Stacking of close-packed layers, with J₁, J₂, J₃, J₅, K and L

An infinite stack of close-packed layers has each layer in position A, B or C, unlike the one below. Let σᵢ = +1 if the step to layer i is A→B, B→C or C→A, and −1 otherwise. The energy is the sum over i of w = −J₁σᵢ₋₁σᵢ − J₂σᵢ₋₂σᵢ − J₃σᵢ₋₃σᵢ − J₅σᵢ₋₅σᵢ − Kσᵢ₋₃σᵢ₋₂σᵢ₋₁σᵢ − Lσᵢ₋₅σᵢ₋₄σᵢ₋₁σᵢ. Bound the least energy per layer, E₀, over all sequences, for (J₁, J₂, J₃, J₅, K, L) = (−2, 6, −3, 1, −2, −4), (5, −3, −1, −3, 4, −1) and (6, 7, −6, −8, −7, −3).

Call a layer h if its two neighbours have the same position, and c otherwise. Then σ changes sign exactly at the h layers, so the letters fix every term. A sequence is a walk v → v′ on 16 states, the last four symbols, and w(x) is the cost of appending x. For any function u, u(v′) − u(v) telescopes, so E₀ ≥ min [w + u(v′) − u(v)] over all steps. Any cycle's mean cost is an upper bound, and the best u reaches the minimum mean cycle.

For (−2, 6, −3, 1, −2, −4), no step is cheaper than appending h to chhh, so E₀ ≥ −2 − 6 − 3 − 1 + 2 − 4 = −14. Let fₖ(v) = min [w + fₖ₋₁(v′)], with f₀ = 0, be the least cost of k steps from v.

v | w(c) | w(h) | f₁ | f₂ | f₃ | f₄ | f₅ | f₆ | f₇
cccc | 4 | −4 | −4 | −16 | −28 | −42 | −46 | −50 | −54
ccch | 12 | −12 | −12 | −24 | −38 | −42 | −46 | −50 | −54
cchc | −4 | 4 | −4 | −10 | −12 | −26 | −38 | −42 | −46
cchh | 12 | −12 | −12 | −26 | −30 | −34 | −38 | −42 | −48
chcc | 6 | −6 | −6 | −8 | −20 | −34 | −38 | −42 | −46
chch | 10 | −10 | −10 | −16 | −30 | −34 | −38 | −42 | −46
chhc | −6 | 6 | −6 | −10 | −12 | −20 | −32 | −46 | −54
chhh | 14 | −14 | −14 | −18 | −22 | −26 | −30 | −36 | −48
hccc | −2 | 2 | −2 | −10 | −22 | −36 | −44 | −48 | −52
hcch | 2 | −2 | −2 | −14 | −28 | −32 | −36 | −40 | −44
hchc | −14 | 14 | −14 | −20 | −22 | −34 | −48 | −52 | −56
hchh | 6 | −6 | −6 | −20 | −24 | −28 | −32 | −36 | −42
hhcc | −4 | 4 | −4 | −6 | −14 | −26 | −40 | −48 | −52
hhch | 4 | −4 | −4 | −10 | −24 | −28 | −32 | −44 | −48
hhhc | −12 | 12 | −12 | −16 | −18 | −26 | −38 | −52 | −60
hhhh | 4 | −4 | −4 | −8 | −12 | −16 | −22 | −34 | −48

Cutting the walk into free pieces of k steps gives E₀ ≥ min fₖ/k = −14, −13, −38/3, −21/2, −48/5, −26/3, −60/7. Karp's algorithm finds the cycle (cccchhhh) = 24R, which gives E₀ ≤ −7, leaving gaps of 37%, 32%, 30%, 18%, 14%, 8.8%, 8.3%. Gaps are relative to the full range of the energy per layer, from the minimum to the maximum mean cycle, 19. Take u = min [fₖ + 7k] over k = 0 to 7. Then no excess Δ = w + u(v′) − u(v) + 7 is negative:

v | u | Δ(c) | Δ(h)
cccc | −14 | 11 | 0
ccch | −17 | 33 | 0
cchc | −3 | 0 | 5
cchh | −12 | 26 | 0
chcc | −6 | 10 | 0
chch | −9 | 13 | 0
chhc | −5 | 0 | 15
chhh | −7 | 17 | 0
hccc | −9 | 0 | 1
hcch | −7 | 13 | 0
hchc | −13 | 0 | 25
hchh | −6 | 14 | 0
hhcc | −6 | 0 | 10
hhch | −3 | 1 | 0
hhhc | −11 | 0 | 27
hhhh | 0 | 0 | 3

Δ vanishes along hhhh → hhhc → hhcc → hccc → cccc → ccch → cchh → chhh → hhhh, which repeats (cccchhhh), the polytype 24R with layers ABCABCBCBCABCACACABCABAB, so E₀ = (2L − J₂)/2 = −7. No other cycle ties. A cheapest fault, …(cccchhhh) ccchhhh (cccchhhh)…, pays 1 on hccc → ccch. Now vary J₂ alone. As E₀ is concave, certificates at the crossings and limits (not shown) prove the whole table.

a ground state | E₀ | range
(ch) = 4H | 6 + J₂ | J₂ ≤ −26
(cchch) = 15R | (3J₂ − 22)/5 | −26 ≤ J₂ ≤ −1
(cch) = 6H | (J₂ − 14)/3 | −1 ≤ J₂ ≤ 1/2
(ccchhhh) = 7H | (−30 − 3J₂)/7 | 1/2 ≤ J₂ ≤ 4
(cccchhhh) = 24R | (−8 − J₂)/2 | 4 ≤ J₂ ≤ 12
(h) = 2H | 2 − J₂ | J₂ ≥ 12

For (5, −3, −1, −3, 4, −1), no step is cheaper than appending c to hhch, so E₀ ≥ −5 − 3 − 1 − 3 − 4 − 1 = −17.

v | w(c) | w(h) | f₁ | f₂ | f₃ | f₄
cccc | −1 | 1 | −1 | −14 | −15 | −22
ccch | −15 | 15 | −15 | −16 | −23 | −32
cchc | −1 | 1 | −1 | −8 | −17 | −20
cchh | 1 | −1 | −1 | −6 | −21 | −24
chcc | −7 | 7 | −7 | −16 | −17 | −30
chch | −9 | 9 | −9 | −12 | −21 | −24
chhc | 5 | −5 | −5 | −22 | −25 | −34
chhh | −5 | 5 | −5 | −8 | −19 | −22
hccc | −9 | 9 | −9 | −10 | −23 | −24
hcch | −11 | 11 | −11 | −12 | −19 | −28
hchc | 3 | −3 | −3 | −12 | −15 | −24
hchh | −7 | 7 | −7 | −12 | −29 | −32
hhcc | −3 | 3 | −3 | −12 | −13 | −26
hhch | −17 | 17 | −17 | −20 | −29 | −32
hhhc | −3 | 3 | −3 | −14 | −17 | −26
hhhh | −1 | 1 | −1 | −4 | −15 | −18

So E₀ ≥ min fₖ/k = −17, −11, −29/3, −17/2. Karp's algorithm finds the cycle (cccch) = 10H, which gives E₀ ≤ −31/5, leaving gaps of 87%, 39%, 28%, 19%. Gaps are relative to the full range, 62/5. Take u = min [fₖ + (31/5)k] over k = 0 to 4. Then no excess Δ = w + u(v′) − u(v) + 31/5 is negative:

v | u | Δ(c) | Δ(h)
cccc | −8/5 | 26/5 | 0
ccch | −44/5 | 0 | 138/5
cchc | 0 | 0 | 22/5
cchh | −12/5 | 0 | 36/5
chcc | −26/5 | 0 | 68/5
chch | −14/5 | 0 | 38/5
chhc | −48/5 | 98/5 | 0
chhh | −2/5 | 0 | 58/5
hccc | −22/5 | 0 | 54/5
hcch | −24/5 | 0 | 98/5
hchc | 0 | 4 | 2/5
hchh | −52/5 | 0 | 116/5
hhcc | −6/5 | 0 | 28/5
hhch | −54/5 | 0 | 118/5
hhhc | −8/5 | 18/5 | 0
hhhh | 0 | 18/5 | 36/5

Δ vanishes along ccch → cchc → chcc → hccc → cccc → ccch, which repeats (cccch), the polytype 10H with layers ABCABCBACB, so E₀ = (J₃ + 5J₅ − 3J₁ − J₂ − K − L)/5 = −31/5. No other cycle ties. A cheapest fault, …(cccch) ccccch (cccch)…, pays 26/5 on cccc → cccc. Now vary J₃ alone.

a ground state | E₀ | range
(cch) = 6H | (3J₃ − 2)/3 | J₃ ≤ −20/3
(cccch) = 10H | (J₃ − 30)/5 | −20/3 ≤ J₃ ≤ 0
(ch) = 4H | −6 | 0 ≤ J₃ ≤ 4/3
(chchh) = 10H | (−26 − 3J₃)/5 | 4/3 ≤ J₃ ≤ 8
(c) = 3C | −2 − J₃ | J₃ ≥ 8

For (6, 7, −6, −8, −7, −3), no step is cheaper than appending c to hhhc, so E₀ ≥ −6 − 7 − 6 − 8 − 7 − 3 = −37.

v | w(c) | w(h) | f₁ | f₂ | f₃ | f₄
cccc | 11 | −11 | −11 | −14 | −45 | −50
ccch | −3 | 3 | −3 | −34 | −39 | −50
cchc | −31 | 31 | −31 | −36 | −47 | −58
cchh | 11 | −11 | −11 | −16 | −53 | −58
chcc | −5 | 5 | −5 | −16 | −27 | −30
chch | 13 | −13 | −13 | −24 | −39 | −44
chhc | −15 | 15 | −15 | −20 | −27 | −44
chhh | −5 | 5 | −5 | −42 | −47 | −54
hccc | −11 | 11 | −11 | −22 | −25 | −56
hcch | 7 | −7 | −7 | −24 | −29 | −60
hchc | −21 | 21 | −21 | −26 | −37 | −48
hchh | −11 | 11 | −11 | −26 | −31 | −38
hhcc | 5 | −5 | −5 | −12 | −29 | −34
hhch | −9 | 9 | −9 | −30 | −35 | −46
hhhc | −37 | 37 | −37 | −42 | −49 | −66
hhhh | 5 | −5 | −5 | −32 | −37 | −44

So E₀ ≥ min fₖ/k = −37, −21, −53/3, −33/2. Karp's algorithm finds the cycle (cchhh) = 10H, which gives E₀ ≤ −13, leaving gaps of 80%, 27%, 16%, 12%. Gaps are relative to the full range, 30. Take u = min [fₖ + 13k] over k = 0 to 4. Then no excess Δ = w + u(v′) − u(v) + 13 is negative:

v | u | Δ(c) | Δ(h)
cccc | −6 | 24 | 0
ccch | −8 | 0 | 10
cchc | −18 | 0 | 62
cchh | −14 | 36 | 0
chcc | 0 | 4 | 10
chch | 0 | 18 | 0
chhc | −2 | 0 | 26
chhh | −16 | 0 | 28
hccc | −4 | 0 | 20
hcch | −8 | 10 | 0
hchc | −8 | 0 | 42
hchh | 0 | 0 | 8
hhcc | 0 | 14 | 0
hhch | −4 | 0 | 26
hhhc | −24 | 0 | 70
hhhh | −6 | 0 | 8

Δ vanishes along chhh → hhhc → hhcc → hcch → cchh → chhh, which repeats (cchhh), the polytype 10H with layers ABCACACBAB, so E₀ = (J₁ − J₂ + J₃ + 5J₅ + 3K − L)/5 = −13. No other cycle ties. A cheapest fault, …(cchhh) cchcchhh (cchhh)…, pays 10 on hcch → cchc and 10 on chcc → hcch, or 20 in all. Now vary J₂ alone.

a ground state | E₀ | range
(ch) = 4H | 10 + J₂ | J₂ ≤ −34
(chchh) = 10H | (3J₂ − 18)/5 | −34 ≤ J₂ ≤ −19
(cch) = 6H | (J₂ − 26)/3 | −19 ≤ J₂ ≤ −11/2
(cchhh) = 10H | (−58 − J₂)/5 | −11/2 ≤ J₂ ≤ 17
(h) = 2H | 2 − J₂ | J₂ ≥ 17